Weighted clusters for the spin-1/2 ring-exchange model on the trellis lattice, J = (1, 1, 1), K = 0.3

Spins 1/2 sit on the infinite trellis lattice (3³.4²). Its 2D cell has two sites (A1, A2), and A1(1,0) is A1 shifted by (1,0) cells. Each cell's five bonds form three symmetry classes:
class 1, J₁ = 1: A1–A1(1,0), A2–A2(1,0) (making chains)
class 2, J₂ = 1: A1–A2, A1–A2(1,0) (making chains)
class 3, J₃ = 1: A1–A2(0,1) (making dimers)
H = Σ J Sᵢ·Sⱼ + K Σ R counts each bond once, with K = 0.3 and ħ = 1. Each cell has a term R on the ring A1–A1(1,0)–A2(1,1)–A2(0,1). It is the cyclic permutation of the four spins plus its inverse. Bound the ground-state energy per site, e.

Bounds are rounded outwards (lower ones down, upper ones up). Unless stated otherwise, gaps and percentages come from the printed numbers.

Let c₁, c₂, c₃ be the means of ⟨S·S⟩ over each class and r that of ⟨R⟩ over the rings. Then e = c₁ + c₂ + 0.5 c₃ + 0.15 r. One bond has S·S = −3/4, 1/4 at total spin 0, 1, with levels −0.75, 0.25. R lies between −2 and 2. Term by term, e ≥ −(5/2) × 0.75 − (1/2) × 0.6 = −2.1750.

Any state bounds e from above. These repeat a unit along the given cell vectors, perhaps with commuting or disjoint gates on top, so that interval arithmetic can evaluate them on the infinite lattice.
optimized unit | repeated by | e ≤
ten unentangled spins | (3,−1) (2,1) | −0.4045
one 16-site cluster | (3,1) (2,−2) | −0.5213
one 16-site cluster joined by three 4-site gates | (4,0) (1,−2) | −0.5568

For Anderson's cluster bound, spread one cell's total couplings, 2 for c₁, 2 for c₂, 1 for c₃ and 0.3 for r, over the matching terms in a cluster, to make an operator W. Averaged over its symmetry copies, ⟨W⟩ = 2e in the ground state, so e ≥ λ/2 for its lowest eigenvalue λ. The weights can be tuned, and other terms added with weights that cancel over equivalent places, since neither changes that average. These are six of 50 clusters tried with tuned weights, each the best trade-off of bound and simplicity in its size range, except V, picked as a weaker contrast:
I, a class-3 bond with five of its eight neighbours: A1, A2(0,1), A1(−1,0), A2(−1,1), A1(−1,1), A1(0,1), A2(1,1)
II, a square with five of its ten neighbours: A1, A1(1,0), A2(1,1), A2(0,1), A1(0,1), A2(1,0), A1(−1,1), A2(−1,1), A1(−1,0)
III, a triangle with six of its seven neighbours and two further sites: A1, A2, A2(1,0), A1(1,0), A1(−1,0), A2(−1,0), A2(2,0), A1(0,−1), A1(1,−1), A1(−1,−1), A1(2,−1)
IV, a square with nine of its ten neighbours: A1, A1(1,0), A2(1,1), A2(0,1), A1(0,1), A2(1,0), A1(−1,1), A2(−1,1), A1(−1,0), A2, A1(1,1), A2(2,1), A1(2,0)
V, a triangle with six of its seven neighbours and four further sites: A1, A2, A2(1,0), A1(1,0), A1(−1,0), A2(−1,0), A2(2,0), A1(0,−1), A1(1,−1), A1(−1,−1), A1(2,−1), A2(1,1), A2(−1,1)
VI, a square with its ten neighbours: A1, A1(1,0), A2(1,1), A2(0,1), A1(0,1), A2(1,0), A2, A1(1,1), A1(−1,1), A2(2,0), A1(−1,0), A1(2,0), A2(−1,1), A2(2,1)

The table has certified lower bounds on e, with the number of free weights in brackets. The gap is from a row's best bound to the best trial state's energy, relative to 0.5943, that state's depth below the infinite-temperature energy 0.0375.
cluster | sites | bonds by class | equal weights | tuned weights | added pair terms | added four-site terms | gap | seconds
I | 7 | 4+4+2 | −0.9398 | −0.7932 (7) | −0.7540 (12) | −0.7332 (38) | 30% | 0.2
II | 9 | 5+6+3 | −0.8328 | −0.7296 (12) | −0.7217 (26) | not run | 28% | 0.3
III | 11 | 8+6+4 | −0.7902 | −0.7042 (8) | −0.6900 (18) | not run | 22% | 0.5
IV | 13 | 9+10+4 | −0.7775 | −0.6858 (22) | −0.6754 (64) | not run | 20% | 13
V | 13 | 8+6+6 | −0.7966 | −0.7040 (9) | −0.6821 (27) | not run | 21% | 3
VI | 14 | 10+12+4 | −0.7699 | −0.6793 (6) | −0.6698 (13) | not run | 19% | 3
On VI, tuned weights close 43% of the gap from −0.7699 and added pair terms 4.5%.

Number the sites of VI from 1 to 14. Each row's terms share its weight evenly.
for | terms | equal weight | mean in a ground state of that W | tuned weight
c₁ | 1–2, 3–4 | 0.4 | −0.233 | 0.92
c₁ | 1–11, 2–12, 3–14, 4–13 | 0.8 | −0.218 | 0.86
c₁ | 5–8, 5–9, 6–7, 6–10 | 0.8 | −0.412 | 0.22
c₂ | 1–6, 2–6, 3–5, 4–5 | 2/3 | −0.099 | 1.01
c₂ | 1–7, 2–10, 3–8, 4–9 | 2/3 | −0.087 | 0.77
c₂ | 7–11, 8–14, 9–13, 10–12 | 2/3 | −0.213 | 0.22
c₃ | 1–4, 2–3 | 0.5 | −0.076 | 0.89
c₃ | 11–13, 12–14 | 0.5 | −0.393 | 0.11
r | 1–2–3–4 | 0.1 | −1.062 | 0.16
r | 2–12–14–3, 11–1–4–13 | 0.2 | −1.679 | 0.14
Equal weights let c₁ be −0.412 on 5–8 but −0.218 on the equivalent 1–11. Tuning gives these two terms the weights 0.055 and 0.22, and both means become −0.237 in a mixture of the tuned W's lowest states. For total Sᶻ = 0, 1, 2, 3, 4, W's lowest levels are −1.3585, −1.3585, −1.3195, −1.2822, −1.2312, and no other sector goes below the least of them. With these rounded weights, interval Cholesky factorization proves W ≥ −1.3586, so e ≥ −0.6793.

That optimum still tells apart operators that the lattice makes equivalent. Added terms equalize the sets (a), (b) and (c) in turn, each the best of up to four tried, using four of the seven further free weights.
set | added terms | mean just before its turn | weight
(a) | S·S on 1–5, 2–5, 3–6, 4–6 | −0.034 | 0.043
(a) | S·S on 1–9, 2–8, 3–10, 4–7 | 0.011 | 0.104
(a) | S·S on 7–13, 8–12, 9–11, 10–14 | −0.157 | −0.147
(b) | S·S on 1–12, 2–11, 3–13, 4–14 | −0.017 | 0.061
(b) | S·S on 7–10, 8–9 | −0.192 | −0.061
(c) | S·S on 1–10, 2–7, 3–9, 4–8 | 0.088 | −0.072
(c) | S·S on 5–13, 5–14, 6–11, 6–12 | 0.111 | 0.072
The ten earlier weights are now 0.831, 0.994, 0.175, 0.981, 0.842, 0.177, 0.867, 0.133, 0.155, 0.145. With this rounding, W ≥ −1.3401, so e ≥ −0.6701, a gain of 0.0092. With unrounded weights, the three steps bring 73%, 22% and 5% of the gain. The table's −0.6698 comes from a separate certificate, with all 13 free weights tuned to seven decimals.

The best lower bound is the table's entry for VI with added pair terms, whose certificate isn't printed. So −0.6698 ≤ e ≤ −0.5568, which is 0.1523 to 0.2653 below the unentangled state's −0.4045. Diagonalizing 20 sites with periods (5,0) (1,−2) gives an uncertified −0.6309.
uncertified mean | optimum of cluster VI | best trial state | difference × coefficient in e
c₁ | −0.2222 | −0.2823 | −0.0601
c₂ | −0.1559 | −0.0893 | 0.0666
c₃ | −0.2335 | −0.2464 | −0.0065
r | −1.1663 | −0.4138 | 0.1129
The last column adds up to 0.1129, which differs from cluster VI's gap of 0.1130 owing to rounding.

Retuning cluster IV, without added terms, at other values of K gives these bounds, beside its uncertified means:
K | e ≥ | c₁ | c₂ | c₃ | r
−0.3 | −0.8138 | −0.29 | −0.07 | −0.53 | 1.28
−0.1 | −0.6949 | −0.31 | −0.09 | −0.48 | 1.07
0.1 | −0.6196 | −0.34 | −0.12 | −0.32 | 0.05
0.5 | −0.8131 | −0.19 | −0.16 | −0.24 | −1.37
0.7 | −0.9558 | −0.17 | −0.15 | −0.23 | −1.48
1.1 | −1.2702 | −0.16 | −0.10 | −0.21 | −1.64
Used as a trial state at another K, the original ground state has energy e + (0.5 r)(K − 0.3), which can't be below that row's bound. Since e ≤ −0.5568, K = 1.1 gives r ≥ (−1.2702 + 0.5568)/0.4 ≥ −1.784 and K = 0.1 gives r ≤ (−0.6196 + 0.5568)/(−0.1) ≤ 0.628.